Quantum bond vibrations in a C₂₈H₁₆ skeleton with seven six-membered rings

In a Su–Schrieffer–Heeger model without Coulomb terms, 28 π electrons in all, each of spin ½, move on 28 carbon atoms, bonded along 1–2–3–4–5–6–7–8–9–10–5, 1–28–27–4, 6–25–26–27, 7–17–18–19–20–21–22–23–24–15–16–17, 8–14–15, 9–11–12–13–14, 16–21. The one-electron matrix h has −t on each of the 34 bonds, and each t is the coordinate of its own untruncated oscillator, with the potential (t − 1)²/κ and the quantum ω. In units of an unstrained bond's hopping, κ = 0.5 and ω = 0.1. Enclose the ground energy E, counted from the free oscillators' zero-point energy.

Bounds are rounded outwards (lower ones down, upper ones up), and both terms of a bond's energy are rounded so as to lower it. The tables' gaps come from the printed numbers.

At t = 1, det(x + h) = (x − 1)²(x + 1)²(x²⁴ − 32x²² + 444x²⁰ − 3520x¹⁸ + 17686x¹⁶ − 59025x¹⁴ + 133264x¹² − 203201x¹⁰ + 204955x⁸ − 130699x⁶ + 48332x⁴ − 8657x² + 441). The occupied Hückel levels are −2.635, −2.369, −2.133, −1.902, −1.633, −1.615, −1.422, −1.232, −1.098, −1.000, −1.000, −0.827, −0.700, −0.282, which before rounding give −39.698. A Lewis structure that doubles 1–28, 2–3, 4–27, 5–10, 6–7, 8–14, 9–11, 12–13, 15–24, 16–21, 17–18, 19–20, 22–23, 25–26, at t = 1.5, gives E ≤ −14·2.5 = −35.

At any geometry the electrons' energy is at least −tr|X|, with X = h − μ, and tr|X| ≤ tr(A + XA⁻¹X)/2 for every matrix A > 0. That is quadratic in the t's, so H lies above a set of softened harmonic oscillators. For μ = 0 and a diagonal A, each atom adds −A/2. A bond gains −ct², with c the mean of 1/A on its two atoms, and its ground energy is −c/(1 − κc) + (ω/2)(√(1 − κc) − 1).
A = 2.1, as in McClelland's bound, gives E ≥ −28·1.05 − 34(0.625 + 0.0064) = −50.8676. Better, take A = 1.9 on the 16 atoms with two bonds and 2.3 on the twelve atoms with three bonds:
ten bonds of type 2–2: c = 10/19, 1 − κc = 14/19, energy −0.7143 − 0.0071
twelve bonds of type 2–3: c = 210/437, 1 − κc = 332/437, energy −0.6326 − 0.0065
twelve bonds of type 3–3: c = 10/23, 1 − κc = 18/23, energy −0.5556 − 0.0058
So E ≥ −(16·1.9 + 12·2.3)/2 − 10·0.7214 − 12·0.6391 − 12·0.5614 = −50.62.

From above, relaxing the bonds to t = 1 + κp, with p the bond order, moves the levels to −3.35, −3.04, −2.76, −2.46, −2.15, −2.08, −1.87, −1.59, −1.42, −1.31, −1.29, −1.08, −0.95, −0.42, at an elastic cost of 5.946. From the unrounded levels, that determinant gives E ≤ −45.627, and mixing in states with one phonon and one electron–hole pair gives E ≤ −45.710 (50 ms). The unrounded levels' HOMO–LUMO gap goes from 0.564 to 0.837. The tables give upper minus lower bound relative to the upper bound's gain over Hückel, here 6.012. The choice A = |X|, with μ at the Fermi level, makes the inequality exact at one geometry. At the relaxed one its diagonal is 1.77, 1.76, 1.73, 2.01, 2.02, 1.99, 1.94, 2.00, 2.06, 1.61, 1.67, 1.78, 1.68, 2.00, 2.01, 2.01, 2.02, 1.68, 1.78, 1.67, 2.07, 1.67, 1.78, 1.68, 1.72, 1.69, 2.05, 1.71. The first two rows are worked above, and each later bound is a separate certificate with a full matrix A.
A | E ≥ | gap
a number | −50.8676 | 86%
by number of bonds | −50.62 | 82%
|X| with every t ≈ 1.29 | −46.041 | 5.5%
|X| at the relaxed geometry | −45.965 | 4.2%
optimized (10 ms) | −45.960 | 4.2%

At the relaxed geometry the comparison potential touches the true one and is convex, so for classical nuclei that geometry is the global minimum (to 10⁻⁶ in energy). The optimized A leaves frequencies of 0.71 to 0.89 times ω. Against the determinant it loses 0.333, 1.4% of that in the potential's minimum and 98.6% in zero-point energy, while the phonon admixture gains 0.083. Uncertified:
bonds | Hückel p | relaxed t | mean t in the lower bound
1–2, 18–19, 23–24 | 0.63 | 1.31 | 1.31
1–28, 2–3 | 0.70 | 1.35 | 1.35
3–4 | 0.60 | 1.30 | 1.30
4–5 | 0.45 | 1.21 | 1.21
4–27 | 0.54 | 1.28 | 1.28
5–6 | 0.51 | 1.26 | 1.26
5–10, 17–18 | 0.63 | 1.33 | 1.32
6–7 | 0.55 | 1.29 | 1.28
6–25 | 0.52 | 1.24 | 1.25
7–8 | 0.56 | 1.28 | 1.28
7–17 | 0.44 | 1.20 | 1.21
8–9 | 0.50 | 1.26 | 1.25
8–14, 16–17 | 0.52 | 1.26 | 1.26
9–10, 27–28 | 0.58 | 1.29 | 1.29
9–11, 20–21, 21–22 | 0.55 | 1.27 | 1.27
11–12, 22–23 | 0.71 | 1.36 | 1.36
12–13 | 0.62 | 1.30 | 1.30
13–14 | 0.65 | 1.34 | 1.33
14–15 | 0.42 | 1.19 | 1.20
15–16 | 0.53 | 1.26 | 1.26
15–24 | 0.64 | 1.33 | 1.32
16–21 | 0.53 | 1.27 | 1.27
19–20 | 0.70 | 1.36 | 1.35
25–26 | 0.77 | 1.40 | 1.39
26–27 | 0.50 | 1.23 | 1.24

one change | range of relaxed t | E ≥, relaxed A | E ≥, optimized A | E ≤ | gap
ω = 0.03 | as above | −45.729 | −45.728 | −45.653 | 1.3%
ω = 0.3 | as above | −46.639 | −46.599 | −45.852 | 12%
ω = 0.5 | as above | −47.313 | −47.212 | −45.971 | 20%
ω = 1 | as above | −48.998 | −48.665 | −46.204 | 38%
κ = 0.1 | 1.04 to 1.08 | −40.959 | −40.959 | −40.902 | 4.7%
κ = 0.2 | 1.08 to 1.16 | −42.216 | −42.214 | −42.105 | 4.5%
κ = 0.3 | 1.12 to 1.24 | −43.468 | −43.466 | −43.307 | 4.4%
κ = 1.2 | 1.40 to 2.01 | −54.657 | −54.644 | −54.140 | 3.5%
κ = 1.5 | 1.47 to 2.29 | −58.378 | −58.362 | −57.771 | 3.3%